From DQ towards DQG, one inequality at a time: singlet SbH₂⁺ with H1–Sb–H2 at 180°, (6e, 6o)

The model geometry, chosen for the singlet, is C2v, with these bond lengths in Å: each Sb–H 1.72. Angle: H1–Sb–H2 90°. From there the angle H1–Sb–H2 is set to 180°. H is the Coulomb Hamiltonian of 6 electrons in the 6 natural orbitals of a ¹A₁ CASSCF/def2-SVP (core potential on Sb) solution, with 9 inner orbitals (4 a₁, 1 a₂, 2 b₁, 2 b₂) kept full. This finite model is defined by its integrals in double precision, and its lower bounds say nothing about the continuum.

Orbitals (C2v labels; main atomic weights):
1 (a₁): σ(Sb–H); Sb 5s 71%, H 1s 27%
2 (b₂): σ(Sb–H); H 1s 49%, Sb 5p 48%
3 (a₁): π on Sb; Sb 5p 85%
4 (b₁): Sb 5pπ
5 (a₁): σ*(Sb–H); H 1s 62%, Sb 5s 23%
6 (b₂): σ*(Sb–H); H 1s 48%, Sb 5p 48%

The determinant Φ with occupations |222000⟩ lies at −239.9367 hartree. E is H's lowest singlet eigenvalue, in millihartree (mEh) from there, and −E will be called the correlation energy. Starting from the DQ lower bound, how much does each short violated inequality of type G buy?

Energy bounds are rounded outwards (lower ones down, upper ones up). The gaps and percentages that follow come from the printed numbers.

⟨H⟩ is linear in the one- and two-electron density matrices (the moments), so its minimum under conditions that every state obeys is a lower bound, here certified in interval arithmetic. The minimizing moments are called the optimum. With annihilators a, occupations n = a†a and their total N, ⟨B†B⟩ ≥ 0 for any linear combination B of monomials aa (D), a†a† (Q) or a†a (G). The moments are spin-invariant, and obey the sum rules ⟨X(N − 6)⟩ = ⟨XS_z⟩ = 0 for X = 1 or a†a.

Full CI (56 ¹A₁ functions) gives a state Ψ with the leading weights |222000⟩ 0.512, |220200⟩ 0.429, |202020⟩ 0.014, |200220⟩ 0.013, |112011⟩ 0.0055, |110211⟩ 0.0049 and occupations 1.977, 1.922, 1.082, 0.905, 0.094, 0.021. With such a weight, Φ may lie well above the Hartree–Fock determinant, which would make relative gaps look smaller. Ψ proves E ≤ −78.97 and is numerically exact, so a lower bound's gap to that is its own slack. DQ gives E ≥ −157.1, a gap of 99% of the correlation energy, and DQG gives E ≥ −85.74 (8.6%, in 0.07 s). Each step below finds a few monomials that expose a violation in the last optimum, imposes the condition on all their combinations (a small block of its matrix), and minimizes again. Progress is given as a share of the way from DQ to DQG. Moments are uncertified, and those of the DQ optimum include the occupations 1.847, 1.767, 0.785, 0.943, 0.545, 0.112.

Step 1. The optimum violates G on orbitals 3 [π on Sb] and 4 [Sb 5pπ]. Take B₁ = a†₃↑a₄↑ and B₂ = a†₄↓a₃↓.
rounded mean of | Ψ | DQ
B₁†B₁ = (1−n₃↑)n₄↑ = n₄↑ − n₃↑n₄↑ | 0.451 | 0.311
B₂†B₂ = n₃↓(1−n₄↓) = n₃↓ − n₃↓n₄↓ | 0.539 | 0.232
B₁†B₂ = a†₄↑a₃↑a†₄↓a₃↓ = a†₄↑a†₄↓a₃↓a₃↑ | −0.490 | 0.392
In the last column the cross term's size exceeds the Cauchy–Schwarz limit √(0.311×0.232) = 0.269. For B = B₁ − B₂, ⟨B†B⟩ = 0.311 + 0.232 − 2×0.392 = −0.241, against 1.970 in Ψ. Then E ≥ −156.9, up by 0.2, and 0.3% of the way.

Step 2. The optimum violates G on orbital 4 [Sb 5pπ]. For B = a†₄↑a₄↓, B†B = (1−n₄↑)n₄↓ = n₄↓ − n₄↑n₄↓ has the rounded mean 0.000 in Ψ, but −0.063 in that optimum. Then E ≥ −156.0, up by 0.9, and 1.5% of the way.

Step 3. The optimum violates G on orbitals 1, 2 [σ(Sb–H)] and 5, 6 [σ*(Sb–H)]. Take B₁ = a†₅↑a₂↑, B₂ = a†₂↓a₅↓ and B₃ = a†₁↑a₆↑.
rounded mean of | Ψ | after step 2
B₁†B₁ = n₂↑(1−n₅↑) = n₂↑ − n₂↑n₅↑ | 0.946 | 0.691
B₂†B₂ = (1−n₂↓)n₅↓ = n₅↓ − n₂↓n₅↓ | 0.032 | 0.059
B₃†B₃ = (1−n₁↑)n₆↑ = n₆↑ − n₁↑n₆↑ | 0.003 | 0.044
B₁†B₂ = a†₂↑a₅↑a†₂↓a₅↓ = a†₂↑a†₂↓a₅↓a₅↑ | −0.160 | −0.212
B₁†B₃ = a†₂↑a₅↑a†₁↑a₆↑ = −a†₁↑a†₂↑a₆↑a₅↑ | 0.018 | 0.205
B₂†B₃ = a†₅↓a₂↓a†₁↑a₆↑ = −a†₁↑a†₅↓a₆↑a₂↓ | −0.004 | 0.028
For B = B₁ + 2B₂ − 2B₃, the last column gives ⟨B†B⟩ = 0.691 + 4×0.059 + 4×0.044 − 4×0.212 − 4×0.205 − 8×0.028 = −0.789, against 0.406 in Ψ. Then E ≥ −149.7, up by 6.3, and 10% of the way.

Step 4. The optimum violates G on orbitals 1, 2 [σ(Sb–H)]. Take B₁ = a†₁↑a₂↑ and B₂ = a†₁↓a₂↓.
rounded mean of | Ψ | after step 3
B₁†B₁ = (1−n₁↑)n₂↑ = n₂↑ − n₁↑n₂↑ | 0.011 | −0.015
B₂†B₂ = (1−n₁↓)n₂↓ = n₂↓ − n₁↓n₂↓ | 0.011 | −0.015
B₁†B₂ = a†₂↑a₁↑a†₁↓a₂↓ = −a†₁↓a†₂↑a₂↓a₁↑ | 0.005 | −0.040
The last column's −0.015 for B₁ is already impossible, and the cross term makes it worse. For B = B₁ + B₂, ⟨B†B⟩ = −0.015 − 0.015 − 2×0.040 = −0.110, against 0.032 in Ψ. Then E ≥ −147.4, up by 2.3, and 14% of the way.

Step 5. The optimum violates G on orbitals 1 [σ(Sb–H)], 3 [π on Sb] and 5 [σ*(Sb–H)]. Take B₁ = a†₃↑a₅↓ and B₂ = a†₁↑a₅↓.
rounded mean of | Ψ | after step 4
B₁†B₁ = (1−n₃↑)n₅↓ = n₅↓ − n₃↑n₅↓ | 0.024 | 0.168
B₂†B₂ = (1−n₁↑)n₅↓ = n₅↓ − n₁↑n₅↓ | 0.007 | −0.009
B₁†B₂ = −n₅↓a†₁↑a₃↑ | −0.006 | −0.107
The last column's −0.009 for B₂ is already impossible, and the cross term makes it worse. For B = B₁ + 2B₂, ⟨B†B⟩ = 0.168 − 4×0.009 − 4×0.107 = −0.296, against 0.028 in Ψ. Then E ≥ −145.0, up by 2.4, and 17% of the way.

Step 6. The optimum violates G on orbitals 2 [σ(Sb–H)], 4 [Sb 5pπ] and 6 [σ*(Sb–H)]. Take B₁ = a†₂↑a₆↓ and B₂ = a†₄↑a₄↓.
rounded mean of | Ψ | after step 5
B₁†B₁ = (1−n₂↑)n₆↓ = n₆↓ − n₂↑n₆↓ | 0.005 | 0.014
B₂†B₂ = (1−n₄↑)n₄↓ = n₄↓ − n₄↑n₄↓ | 0.000 | 0.000
B₁†B₂ = a†₆↓a₂↑a†₄↑a₄↓ = −a†₄↑a†₆↓a₄↓a₂↑ | 0.000 | −0.052
In the last column B₂ has a mean square of about zero, which by Cauchy–Schwarz leaves no room for such a cross term. For B = B₁ + B₂, ⟨B†B⟩ = 0.014 + 0.000 − 2×0.052 = −0.090, against 0.005 in Ψ. Then E ≥ −143.6, up by 1.4, and 19% of the way.

Step 7. The optimum violates G on orbitals 1, 2 [σ(Sb–H)] and 5, 6 [σ*(Sb–H)]. Take B₁ = a†₂↑a₁↑ and B₂ = a†₅↑a₆↑.
rounded mean of | Ψ | after step 6
B₁†B₁ = n₁↑(1−n₂↑) = n₁↑ − n₁↑n₂↑ | 0.039 | 0.053
B₂†B₂ = (1−n₅↑)n₆↑ = n₆↑ − n₅↑n₆↑ | 0.010 | −0.008
B₁†B₂ = a†₁↑a₂↑a†₅↑a₆↑ = a†₁↑a†₅↑a₆↑a₂↑ | −0.008 | −0.057
The last column's −0.008 for B₂ is already impossible, and the cross term makes it worse. For B = B₁ + B₂, ⟨B†B⟩ = 0.053 − 0.008 − 2×0.057 = −0.069, against 0.033 in Ψ. Then E ≥ −139.1, up by 4.5, and 25% of the way.

Step 8. The optimum violates G on orbitals 3 [π on Sb], 4 [Sb 5pπ] and 5 [σ*(Sb–H)]. Take B₁ = a†₃↑a₄↓, B₂ = a†₄↑a₃↓ and B₃ = a†₄↑a₅↓.
rounded mean of | Ψ | after step 7
B₁†B₁ = (1−n₃↑)n₄↓ = n₄↓ − n₃↑n₄↓ | 0.451 | 0.310
B₂†B₂ = n₃↓(1−n₄↑) = n₃↓ − n₃↓n₄↑ | 0.539 | 0.300
B₃†B₃ = (1−n₄↑)n₅↓ = n₅↓ − n₄↑n₅↓ | 0.029 | 0.207
B₁†B₂ = a†₄↓a₃↑a†₄↑a₃↓ = −a†₄↑a†₄↓a₃↓a₃↑ | 0.490 | −0.321
B₁†B₃ = a†₄↓a₃↑a†₄↑a₅↓ = −a†₄↑a†₄↓a₅↓a₃↑ | 0.009 | −0.153
B₂†B₃ = (1 − n₄↑)a†₃↓a₅↓ | 0.005 | −0.047
For B = B₁ + B₂ + B₃, the last column gives ⟨B†B⟩ = 0.310 + 0.300 + 0.207 − 2×0.321 − 2×0.153 − 2×0.047 = −0.225, against 2.027 in Ψ. Then E ≥ −138.9, up by 0.2, and 26% of the way.

Step 9. The optimum violates G on orbitals 2 [σ(Sb–H)], 3 [π on Sb] and 5, 6 [σ*(Sb–H)]. Take B₁ = a†₃↑a₅↓, B₂ = a†₅↑a₅↓ and B₃ = a†₂↑a₆↓.
rounded mean of | Ψ | after step 8
B₁†B₁ = (1−n₃↑)n₅↓ = n₅↓ − n₃↑n₅↓ | 0.024 | 0.180
B₂†B₂ = (1−n₅↑)n₅↓ = n₅↓ − n₅↑n₅↓ | 0.009 | 0.124
B₃†B₃ = (1−n₂↑)n₆↓ = n₆↓ − n₂↑n₆↓ | 0.005 | 0.028
B₁†B₂ = −n₅↓a†₅↑a₃↑ | 0.004 | 0.091
B₁†B₃ = a†₅↓a₃↑a†₂↑a₆↓ = −a†₂↑a†₅↓a₆↓a₃↑ | −0.005 | −0.080
B₂†B₃ = a†₅↓a₅↑a†₂↑a₆↓ = −a†₂↑a†₅↓a₆↓a₅↑ | 0.000 | 0.077
For B = B₁ − B₂ + B₃, the last column gives ⟨B†B⟩ = 0.180 + 0.124 + 0.028 − 2×0.091 − 2×0.080 − 2×0.077 = −0.164, against 0.020 in Ψ. Then E ≥ −133.8, up by 5.1, and 33% of the way.

Step 10. The optimum violates G on orbital 2 [σ(Sb–H)]. For B = a†₂↑a₂↓, B†B = (1−n₂↑)n₂↓ = n₂↓ − n₂↑n₂↓ has the mean 0.008 in Ψ, but −0.041 in that optimum. Then E ≥ −132.0, up by 1.8, and 35% of the way.

Some later steps, taken in the same way:
step | type | the block's lowest eigenvalue | E ≥ | of the way | gap over −E
15 | G | −0.023 | −125.0 | 45% | 58%
20 | G | −0.020 | −122.3 | 49% | 55%
30 | G | −0.0059 | −119.0 | 53% | 51%
40 | G | −0.0031 | −115.8 | 58% | 47%

At step 10, withdrawing the block of step 1, 2, 3, 4, 5, 6, 7, 8, 9 or 10 would cost under 0.1, under 0.1, 4.1, 0.3, 0.9, 0.4, 4.5, under 0.1, 5.9 or 1.8 mEh. After step 40, the whole matrix still has an eigenvalue of −0.12 in G.